How many s, p and d electrons does Th⁷⁵⁺ have?

Th⁷⁵⁺ (phosphorus-like thorium) has 15 electrons and a fixed nucleus, with H = Σᵢ(−½∇ᵢ² − 90/rᵢ) + W (continuum, nonrelativistic, atomic units), where W sums 1/rᵢⱼ over 105 pairs. Let n count the electrons with orbital angular momentum l. Bound ⟨n⟩ in an exact ground state, of energy E.

Bounds are rounded outwards (lower ones down, upper ones up). The gap and percentages come from the printed numbers.

The Hartree–Fock determinant [Ne] 3s² 3p³ ⁴S° gives E ≤ −17230. So for any number t, a lower bound L on H + tn gives, in the ground state, t⟨n⟩ ≥ L − E ≥ L + 17230. Smearing the 15 electrons to Gaussians of width s lowers their repulsion, and their difference from a screening charge (charges q shaped like exp(−r²/a²)) has a positive Coulomb energy. Dropping that square gives Onsager's inequality W ≥ Σᵢu(rᵢ) − D, with u(r) = maxₛ[Σq erf(r/√(a² + s²))/r − 1/(√(2π)s)] and D = ΣΣqq′/√(π(a² + a′²)). That leaves independent electrons, whose lowest levels we add up. At t = 0, (q, a) = (1.8, 0.017), (6.7, 0.049), (6.4, 0.14) gives D ≤ 1238.99 (the unrounded sum of self-energies near 76.0, 365, 117 and cross terms near 262, 92.2, 326). At a few radii, with one term for each Gaussian and the smeared electron's self-energy last, adding the terms as rounded:

r | best s | u(r) | screened charge 90 − ru
0.01 | 0.012 | 91 + 148 + 51 − 33 = 257 | 87.4
0.02 | 0.014 | 72 + 141 + 51 − 28 = 236 | 85.3
0.05 | 0.025 | 35.3 + 107.4 + 48.8 − 16.0 = 175.5 | 81.2
0.1 | 0.045 | 17.9 + 64.8 + 42.5 − 8.9 = 116.3 | 78.4
0.2 | 0.090 | 9.0 + 33.3 + 29.1 − 4.4 = 67.0 | 76.6

Lower bounds on the filled levels of −½∇² − 90/r + u are 1s² −3808.07, 2s² −856.71, 2p⁶ −841.53, 3s² −357.45, 3p³ −351.50, so E ≥ −16148.14 − 1238.99 ≥ −17388. That gap, 158 or 0.92% of the upper bound's size, gets divided by t, so t can't be small, while a large t distorts the atom.

The term tn shifts every level of one l by t, so t > 0 bounds the count from below and t < 0 from above. Each time the screening is refitted and the levels are refilled. An l that the determinant leaves empty is only lowered. The table has the best t of a round series, and, if that gives information, a smaller and a larger one.

l | t | L | count
s | 200 | −16575 | ≥ 3.2
s | 500 | −15375 | ≥ 3.7
s | 1000 | −14352 | ≥ 2.8
s | −70 | −17808 | ≤ 8.3
s | −150 | −18288 | ≤ 7.1
s | −300 | −19540 | ≤ 7.7
p | 200 | −16158 | ≥ 5.3
p | 500 | −14361 | ≥ 5.7
p | 1000 | −14297 | ≥ 2.9
p | −200 | −19575 | ≤ 11.8
p | −500 | −22875 | ≤ 11.3
p | −1000 | −29200 | ≤ 12.0
d | −200 | −18325 | ≤ 5.5
d | −500 | −19829 | ≤ 5.2
d | −1000 | −25717 | ≤ 8.5

With the s levels raised by 500, (q, a) = (1.9, 0.017), (6.4, 0.049), (6.5, 0.13) gives D ≤ 1256.58 and, per electron, the lower bounds 1s² −3305.38, 2p⁶ −840.21, 2s² −355.50, 3p⁵ −351.08, so H + tn ≥ −14118.42 − 1256.58 ≥ −15375. Compared with t = 0, the filling has 2 more in 3p, with 2 fewer in 3s. Hence the s count is ≥ (−15375 + 17230)/500 ≥ 3.7.

With the s levels lowered by 150, (q, a) = (1.8, 0.017), (6.7, 0.049), (6.4, 0.14) gives D ≤ 1238.99 and, per electron, the lower bounds 1s² −3958.07, 2s² −1006.71, 2p⁶ −841.53, 3s² −507.45, 3p³ −351.50, so H + tn ≥ −17048.14 − 1238.99 ≥ −18288. The filling is that of t = 0. Hence the s count is ≤ (−18288 + 17230)/(−150) ≤ 7.1.

With the p levels lowered by 500, (q, a) = (1.9, 0.017), (6.4, 0.049), (6.5, 0.13) gives D ≤ 1256.58 and, per electron, the lower bounds 1s² −3805.38, 2p⁶ −1340.21, 2s² −855.50, 3p⁵ −851.08, so H + tn ≥ −21618.42 − 1256.58 ≥ −22875. Compared with t = 0, the filling has 2 more in 3p, with 2 fewer in 3s. Hence the p count is ≤ (−22875 + 17230)/(−500) ≤ 11.3.

Taking the best rows, and that each count lies between 0 and 15:

l | determinant | certified
s | 2 + 2 + 2 | 3.7 to 7.1
p | 6 + 3 | 5.7 to 11.3
d | 0 | 0.0 to 5.2

The lower bounds account for 9.4 of the 15 electrons, or 63%. The table shows a positive mean count for s and p, and leaves that open for d.